7 repelling beads joined by 10 springs

Classical beads a to g move in three dimensions. Each of the springs ab, ad, ae, bc, be, cd, ce, de, ef, eg has the energy r²/2, and each of the 21 pairs of beads adds 1/r, r being their distance. Springs can cross. Enclose the lowest energy E₀.

Bounds are rounded outwards (lower ones down, upper ones up), the best c down, and energies in other dimensions up. Unless stated otherwise, gaps come from the printed bounds, and shares of the gap are rounded so that they add up.

For any w > 0, 1/r ≥ m(w) − wr²/2 with m = (3/2)w^(1/3), and equality at w = 1/r³. Giving each pair a weight w leaves Σ m(w) plus a quadratic form in the positions, with the matrix Ω = L − L(w), where L is the springs' graph Laplacian and L(w) that of the weights. So Ω ⪰ 0 proves E₀ ≥ Σ m(w).

Equal weights. The degrees are 3, 3, 3, 3, 6, 1, 1, and det(λ − L) = λ(λ − 1)²(λ − 3)²(λ − 5)(λ − 7). Its lowest nonzero root, 1, must cover the eigenvalue 7w of L(w), so w = 0.1428 (rounded down) and E₀ ≥ 16.46.

Paths. There are 10, 11 pairs at graph distances D = 1, 2. Try w = c/D³. By Cauchy–Schwarz a pair's r² is at most D times the sum of r² along a shortest path, so it loads each spring there by c/D², shared equally among such paths. The loads, divided by c, are
ef eg: 1 + 5/4 = 2.25
ae be ce de: 1 + (7/3)/4 = 1.5833
ab ad bc cd: 1 + (2/3)/4 = 1.1667
Loads up to 1 keep Ω ⪰ 0, so c ≈ 0.4444. The unrounded c gives m ≈ 1.1447, 0.5724 and E₀ ≥ 17.74. Testing Ω directly allows c = 0.5714, for 19.29.

Free weights. E is convex in the Gram matrix of the beads, so its minimum in 6 dimensions is easy to find, and its unrounded distances give the best w, here rounded down.
pairs | D | r | w | m | r in 3D
ab ad bc cd | 1 | 1.072 | 0.812 | 1.3994 | 1.06–1.07
ae be ce de | 1 | 1.166 | 0.63 | 1.2859 | 1.17
ef eg | 1 | 1.401 | 0.363 | 1.0700 | 1.40
ac bd | 2 | 1.516 | 0.287 | 0.9894 | 1.50
af ag bf bg cf cg df dg | 2 | 2.270 | 0.0855 | 0.6608 | 2.09–2.50
fg | 2 | 1.895 | 0.147 | 0.7916 | 1.80
Ω has the diagonal 0.288, 0.288, 0.288, 0.288, 2.754, 0.148, 0.148, and exact elimination finds only the positive pivots 0.288, 0.165, 0.002, 0.002, 0.002, 0.0005. So E₀ ≥ 20.938. Weights of 14 digits (<0.01 s) give 20.941, and with the best of 150 descents in 3D,
20.941 ≤ E₀ ≤ 20.989.

Relative to the upper bound, the gap is 22% with equal weights, 15% with paths, 8.1% with the best c and 0.23% with free weights. The relaxed optimum spans 4 dimensions (numerically), with Σx² = 4.96, 1.80, 1.15, 1.15 along its principal axes. The trial has Σx² = 5.29, 2.73, 1.15. Of the gap, from unrounded values, 0.6% is the quadratic form Ω, and the tangents lose 99.4%, led by the rows of af (92.6%), fg (4.7%) and ab (1.3%). The best energies found in 1D (25.686) and in 2D (21.744) obey the same bound.